Casimir bounds for spins 1/2 and 1 on a triangular bipyramid

Sites 1, 2, 3 have spin s = 1/2; sites 4, 5 have spin s = 1. H = Σ J Sᵢ·Sⱼ over 9 bonds:
J = 4 on 1–2, 1–3, 2–3
J = 1 on 1–4, 1–5, 2–4, 2–5, 3–4, 3–5
Bound E₀, the lowest of its 72 energies, by splitting H into solvable pieces.

Bounds are rounded outwards (lower ones down, upper ones up). Gaps come from the printed bounds.

If H is a sum of pieces, E₀ is at least the sum of their lowest eigenvalues. S(A) sums the spins on the sites A, so S(A)² = Σ s(s+1) + 2Σ Sᵢ·Sⱼ. Two such spins of sizes a and b, coupled to c (written a ⊗ b → c), have S(A)·S(B) = [c(c+1) − a(a+1) − b(b+1)]/2. Images are under the 12 symmetries generated by (2 3), (4 5) and (1 2).

Minimizing each bond, E₀ ≥ −3×4×(1/2)×(1/2 + 1) − 6×(1/2)×(1 + 1) = −15. That would need S₁·S(2,3,4,5) = −2×0.75 − 2×1 = −3.5, below its minimum −2.

A star is a site with some of its neighbours. A linear program shares the couplings among stars:
  S₁·S(2,3,4) ≥ −(1/2)×(2 + 1) = −1.5; likewise S₁·S(2,3,5), S₂·S(1,3,4), S₂·S(1,3,5), S₃·S(1,2,4) and S₃·S(1,2,5)
Pairs in several pieces get their full J: 4×1 = 4 on 1–2 (and pairs equivalent by symmetry). So E₀ ≥ −6×1.5 = −9. No weights do better: ⟨Sᵢ·Sⱼ⟩ = −0.5 on 1–2, 1–3, 1–4, 1–5, 2–3, 2–4, 2–5, 3–4, 3–5 obeys all such inequalities at this energy. But it makes S(1,2,3,4)² = 4.25 + 2×(−6×0.5) = −1.75, below its minimum 0.75.

Adding triangles and tetrahedra:
  0.5 S(1,2,3,4)² ≥ 0.5×(1/2)×(3/2) = 0.375; likewise S(1,2,3,5)²
  S(1,2,3)² ≥ (1/2)×(3/2) = 0.75
Pairs in several pieces get their full J: 2 + 2×1 = 4 on 1–2 (and pairs equivalent by symmetry). Subtract the squares' s(s+1) terms, 6×0.75 + 1×2 = 6.5. So E₀ ≥ 2×0.375 + 0.75 − 6.5 = −5. Bicliques such as S(1,2)·S(3,4,5) gain nothing.

S(A)², S(B)² and S(A)·S(B) commute, so mixed pieces are solvable too, bonded or not:
  S(4,5)·S(1,2,3) + 2 S(1,2,3)² is least at 2 ⊗ 1/2 → 3/2: (−1.5) + 2×0.75 = 0
Subtract the squares' s(s+1) terms, 6×0.75 = 4.5. So E₀ ≥ −4.5.

Any state's mean energy bounds E₀ from above. A collinear state with 2, 3 down frustrates 1–4, 1–5, 2–3 and gives −2×1 − 4×0.5 + 2×0.5 + 1 = −2. In a coupled state Sᵢ acts as gᵢS(A) (projection theorem), with g = 1 at first. Joining A to B adds the energy K times the product S(A)·S(B), where K = Σ J gᵢgⱼ over the bonds between them:
  Align S(4,5) to 2: g = 1/2.
  S₂ with S₃, 1/2 ⊗ 1/2 → 0: product (0 − 0.75 − 0.75)/2 = −0.75, K = 4, energy −3.
  S₁ with S(4,5), 1/2 ⊗ 2 → 3/2: product (3.75 − 0.75 − 6)/2 = −1.5, K = 2×1×(1/2) = 1, energy −1.5.
So E₀ ≤ −3 − 1.5 = −4.5, with S = 3/2 carried by S(1,4,5).

method | certified E₀ | relative gap to −4.5000
9 bonds | ≥ −15.0000 | 233%
+ 41 stars | ≥ −9.0000 | 100%
+ 9 triangles and tetrahedra | ≥ −5.0000 | 11%
+ 13 bicliques | ≥ −5.0000 | 11%
1 piece as above | ≥ −4.5000 | 0
SDP, ⟨O†O⟩ ≥ 0 for O linear in the spins (3 moments, <0.1 s) | ≥ −5.5001 | 22%
SDP, O quadratic (9 moments, <0.1 s) | ≥ −4.5040 | 0.089%
collinear | ≤ −2.0000 | 56%
coupled | ≤ −4.5000 | 0

The bounds meet: E₀ = −4.5 exactly, and the coupled state minimizes every piece of the last split at once.